Weighted cluster bounds for the spinless t–V model on a chain with triangles, four-rings and three sites per cell at n = 1/2

Spinless fermions move on an infinite one-dimensional lattice with sites A, B and C in each cell. Each cell's bonds, with the far end's cell offset in brackets, are of four types:
  α: A–B
  β: B–C, A–C(1)
  γ: A–B(1)
  δ: B–A(1)
Coordination numbers are 4 for A and B, and 2 for C.

  H = Σ_bonds [−t T_ij + V q_i q_j],

with T_ij = c†_i c_j + h.c. and q_i = n_i − ½. Here t = 1 and V = 3. There are n = 1/2 fermions per site, or 3/2 per cell, and e is the ground-state energy per site. How well do clusters of 2 to 14 sites bound e from below?

Bounds are rounded outwards (lower ones down, upper ones up), and a tiny safety margin can shift even round values. Unless stated otherwise, gaps and percentages come from the printed numbers.

Single bonds. First write H as a sum of two-site operators h.
  α, 1 per cell (1 = A, 2 = B): h = −T_12 + 3 q_1 q_2. With N = 0 to 2 fermions the lowest levels are 0.75, −1.75 and 0.75.
  β, 2 per cell (1 = B, 2 = C): the same h as α.
  γ, 1 per cell (1 = A, 2 = B): the same h as α.
  δ, 1 per cell (1 = B, 2 = A): the same h as α.
The minima add, so e ≥ [−1.75 + 2 × (−1.75) − 1.75 − 1.75]/3 ≥ −2.9167.

Upper bounds come from trial states. Uncorrelated sites, filled at random, have energy 0. A Hartree–Fock state in a quadrupled cell (densities that differ by up to 0.67 on equivalent sites) gives e ≤ −1.0467. Matrix-product states of bond dimension 16, 40 and 100 give e ≤ −1.1019, −1.1070 and −1.1082. A gap is the distance from a lower bound to −1.1082, relative to the energy 1.1082 gained over the uncorrelated sites.

Anderson's clusters. Averaging a ground state over the lattice's symmetries keeps its energy and gives equivalent terms equal means. The equivalent sites are A ~ B. So if a cluster operator h has the same total coefficient, for each type of term, as one cell of H − μ Σ q_i, then 3e = ⟨h⟩, which is at least the lowest level λ of h over all sectors of particle number. Each bound has its own best μ, and a cluster's means refer to a mixture of the lowest states of h with the right density. Several clusters (I, II, …) may share h, and then their λ add. In equal sharing, each of them counts once for every symmetric copy that it has per cell. The table gives the lower bound on e when each total is shared equally, and when the shares are optimized. Sites are named by position, so B1 is site B of cell 1.
row | sites | shape | bonds | largest sector | equal weights | optimized | gap | seconds
(a) | A0 B1 C1; A0 B0 A1 | triangle; path | 2β 1γ; 1α 1δ | 3 | −1.7003 | −1.5336 | 38% | <0.1
(b) | A0 B0 B1 C1; A0 B0 A1 B1 | triangle, one dangling site; 4-ring | 1α 2β 1γ; 2α 1γ 1δ | 6 | −1.7848 | −1.4151 | 28% | <0.1
(c) | A0 B0 B1 C1; A0 B1 C1 A2 | triangle, one dangling site; triangle, one dangling site | 1α 2β 1γ; 2β 1γ 1δ | 6 | −1.8061 | −1.5266 | 38% | <0.1
(d) | A0 B0 A1 B1 C1 | triangle, 4-ring | 2α 2β 1γ 1δ | 10 | −1.4115 | −1.3905 | 25% | <0.1
(e) | A0 A1 B1 C1 A2 | triangle, two dangling sites | 1α 2β 1γ 1δ | 10 | −1.4464 | −1.2783 | 15% | <0.1
(f) | A0 B0 C0 A1 B1 C1 | triangle, 4-ring, one dangling site | 2α 3β 1γ 1δ | 20 | −1.4679 | −1.3342 | 20% | <0.1
(g) | A0 B0 A1 B1 C1 A2 | triangle, 4-ring, one dangling site | 2α 2β 1γ 2δ | 20 | −1.3761 | −1.2557 | 13% | <0.1
(h) | A0 B0 A1 B1 C1 B2 C2 | two triangles, 4-ring | 2α 4β 2γ 1δ | 35 | −1.3543 | −1.2281 | 11% | 0.1
(i) | B0 A1 B1 A2 B2 C2 A3 | triangle, 4-ring, two dangling sites | 2α 2β 1γ 3δ | 35 | −1.2769 | −1.2291 | 11% | <0.1
(j) | A0 B0 A1 B1 C1 A2 B2 C2 | two triangles, two 4-rings | 3α 4β 2γ 2δ | 70 | −1.3223 | −1.2091 | 9.1% | 0.1
(k) | A0 B0 C0 A1 B1 C1 A2 B2 C2 | two triangles, two 4-rings, one dangling site | 3α 5β 2γ 2δ | 126 | −1.2993 | −1.1872 | 7.1% | 0.3
(l) | A0 B0 A1 B1 C1 A2 B2 C2 A3 | two triangles, two 4-rings, one dangling site | 3α 4β 2γ 3δ | 126 | −1.2555 | −1.1923 | 7.6% | 0.3
(m) | A0 B0 A1 B1 C1 A2 B2 C2 B3 C3 | three triangles, two 4-rings | 3α 6β 3γ 2δ | 252 | −1.3016 | −1.1669 | 5.3% | 0.7
(n) | B0 A1 B1 A2 B2 C2 A3 B3 C3 A4 | two triangles, two 4-rings, two dangling sites | 3α 4β 2γ 4δ | 252 | −1.2253 | −1.1822 | 6.7% | 0.3
(o) | A0 B0 C0 A1 B1 C1 A2 B2 C2 A3 B3 C3 | three triangles, three 4-rings, one dangling site | 4α 7β 3γ 3δ | 924 | −1.2551 | −1.1525 | 4.0% | 2
(p) | A0 B0 A1 B1 C1 A2 B2 C2 A3 B3 C3 A4 | three triangles, three 4-rings, one dangling site | 4α 6β 3γ 4δ | 924 | −1.2380 | −1.1531 | 4.1% | 2
(q) | A0 B0 A1 B1 C1 A2 B2 C2 A3 B3 C3 A4 B4 C4 | four triangles, four 4-rings | 5α 8β 4γ 4δ | 3432 | −1.2079 | −1.1413 | 3.0% | 5
With equal weights (b), (c), (f), (j), (k), (m), (o) and (p) each lose to some smaller cluster. Optimized, (k) with 9 sites beats every equal-weight row. At equal size, optimized (e) beats (d) despite having fewer bonds.

Number the sites as listed, from 1. Row (a) has bonds β 13 23, γ 12 in I and α 12, δ 23 in II. Its optimized weights, at μ = 1, round to
  h on I = −2(T_13 + T_23)/2 − T_12 + 6(q_1 q_3 + q_2 q_3)/2 + 3 q_1 q_2 − 2(q_1 + q_2)/2 − q_3.
  h on II = −T_12 − T_23 + 3 q_1 q_2 + 3 q_2 q_3.
With 0, 1, 2, … fermions the lowest levels are about 3.75, −2.250, −2.250, 0.75 on I; 1.50, −2.351, −2.351, 1.50 on II. The proved minima give e ≥ [−2.2501 − 2.3508]/3 ≥ −1.5337. Keeping more decimals of the minima gives −1.5336.

Row (e) has bonds α 23, β 14 34, γ 13, δ 35. Its optimized weights, at μ = 0.46, round to
  h = −T_23 − 0.21 T_14 − 1.79 T_34 − T_13 − T_35 + 3 q_2 q_3 + 2.42 q_1 q_4 + 3.58 q_3 q_4 + 3 q_1 q_3 + 3 q_3 q_5 − 0.19 q_1 − 0.02 q_2 − 0.69 q_3 − 0.02 q_5 − 0.46 q_4.
The levels are about 4.44, −3.74, −3.833, −3.837, −3.836, 3.06. The proved minimum gives e ≥ −3.8374/3 ≥ −1.2792. A separate certificate, not shown, has less rounded coefficients, and its own minimum over all particle numbers gives −1.2783.

Row (g) has bonds α 12 34, β 15 45, γ 14, δ 23 46. Its optimized weights, at μ = 0.35, round to
  h = −0.18 T_12 − 0.82 T_34 − 0.3 T_15 − 1.7 T_45 − T_14 − 0.17 T_23 − 0.83 T_46 + 0.59 q_1 q_2 + 2.41 q_3 q_4 + 2.78 q_1 q_5 + 3.22 q_4 q_5 + 3 q_1 q_4 + 0.25 q_2 q_3 + 2.75 q_4 q_6 − 0.29 q_1 + 0.04 q_2 + 0.07 q_3 − 0.52 q_4 − 0.35 q_5.
The levels are about 4.27, −3.18, −3.768, −3.767, −3.766, −3.20, 3.22. The proved minimum gives e ≥ −3.7676/3 ≥ −1.2559. A separate certificate with less rounded coefficients gives −1.2557.

Row (j) has bonds α 12 34 67, β 15 38 45 78, γ 14 37, δ 23 46. In its certificate, at μ = 0.69, h is the sum over rows of the coefficient times the average of the operators.
operators | equal share | mean at equal shares (uncertified) | optimized coefficient, rounded
T_ij on α bonds, total −1:
  T_12, T_67 | 2/3 | 0.20 | −0.28
  T_34 | 1/3 | 0.05 | −0.72
T_ij on β bonds, total −2:
  T_15, T_78 | 1/2 | 0.83 | −0.48
  T_38, T_45 | 1/2 | 0.33 | −1.52
q_i q_j on α bonds, total 3:
  q_1 q_2, q_6 q_7 | 2/3 | −0.08 | 0.85
  q_3 q_4 | 1/3 | −0.04 | 2.15
q_i q_j on β bonds, total 6:
  q_1 q_5, q_7 q_8 | 1/2 | −0.18 | 2.64
  q_3 q_8, q_4 q_5 | 1/2 | −0.02 | 3.36
q_i on A and B, total −1.38:
  q_1, q_7 | 1/3 | −0.09 | −0.64
  q_2, q_6 | 1/3 | 0.15 | −0.05
  q_3, q_4 | 1/3 | −0.07 | −0.69
The terms that leave no choice add −(T_14 + T_37)/2 − (T_23 + T_46)/2 + 3(q_1 q_4 + q_3 q_7)/2 + 3(q_2 q_3 + q_4 q_6)/2 − 0.69(q_5 + q_8)/2.
The levels are about 4.78, −0.07, −2.71, −3.37, −3.629, −3.626, −3.15, −1.42, 2.71. The proved minimum gives e ≥ −3.6289/3 ≥ −1.2097. A separate certificate with less rounded coefficients gives −1.2091. Equal weights let ⟨T_15⟩ exceed ⟨T_38⟩ by 0.50, and the optimum brings both to about 0.53.

Reweighting (j) gains 0.1132, or 53% of its gap at equal weights. By the unrounded bounds of separate runs, reweighting only T_ij gives 52% of that gain, only q_i q_j gives 32% and only q_i gives 21%. Reweighting all but T_ij gives 65%, all but q_i q_j gives 84% and all but q_i gives 75%.

The gap 0.1009 of (j) splits among the terms of H by the difference of their uncertified means:
term | coefficient per site | mean in the bound | in the best trial state | part of the gap
T_ij on α bonds | −1/3 | 0.2888 | 0.2900 | −0.0004
T_ij on β bonds | −2/3 | 0.5303 | 0.5143 | 0.011
T_ij on γ bonds | −1/3 | 0.2242 | 0.1569 | 0.022
T_ij on δ bonds | −1/3 | 0.6046 | 0.4750 | 0.043
q_i q_j on α bonds | 1 | −0.0931 | −0.0977 | −0.005
q_i q_j on β bonds | 2 | −0.1064 | −0.0981 | 0.017
q_i q_j on γ bonds | 1 | −0.0274 | −0.0335 | −0.006
q_i q_j on δ bonds | 1 | −0.1499 | −0.1308 | 0.019

Result: −1.1413 ≤ e ≤ −1.1082, a gap of 3.0%. The lower bound comes from row (q), by a separate certificate that is not shown. The best mean-field energy found, −1.0467, is too high by 0.0615 to 0.0946.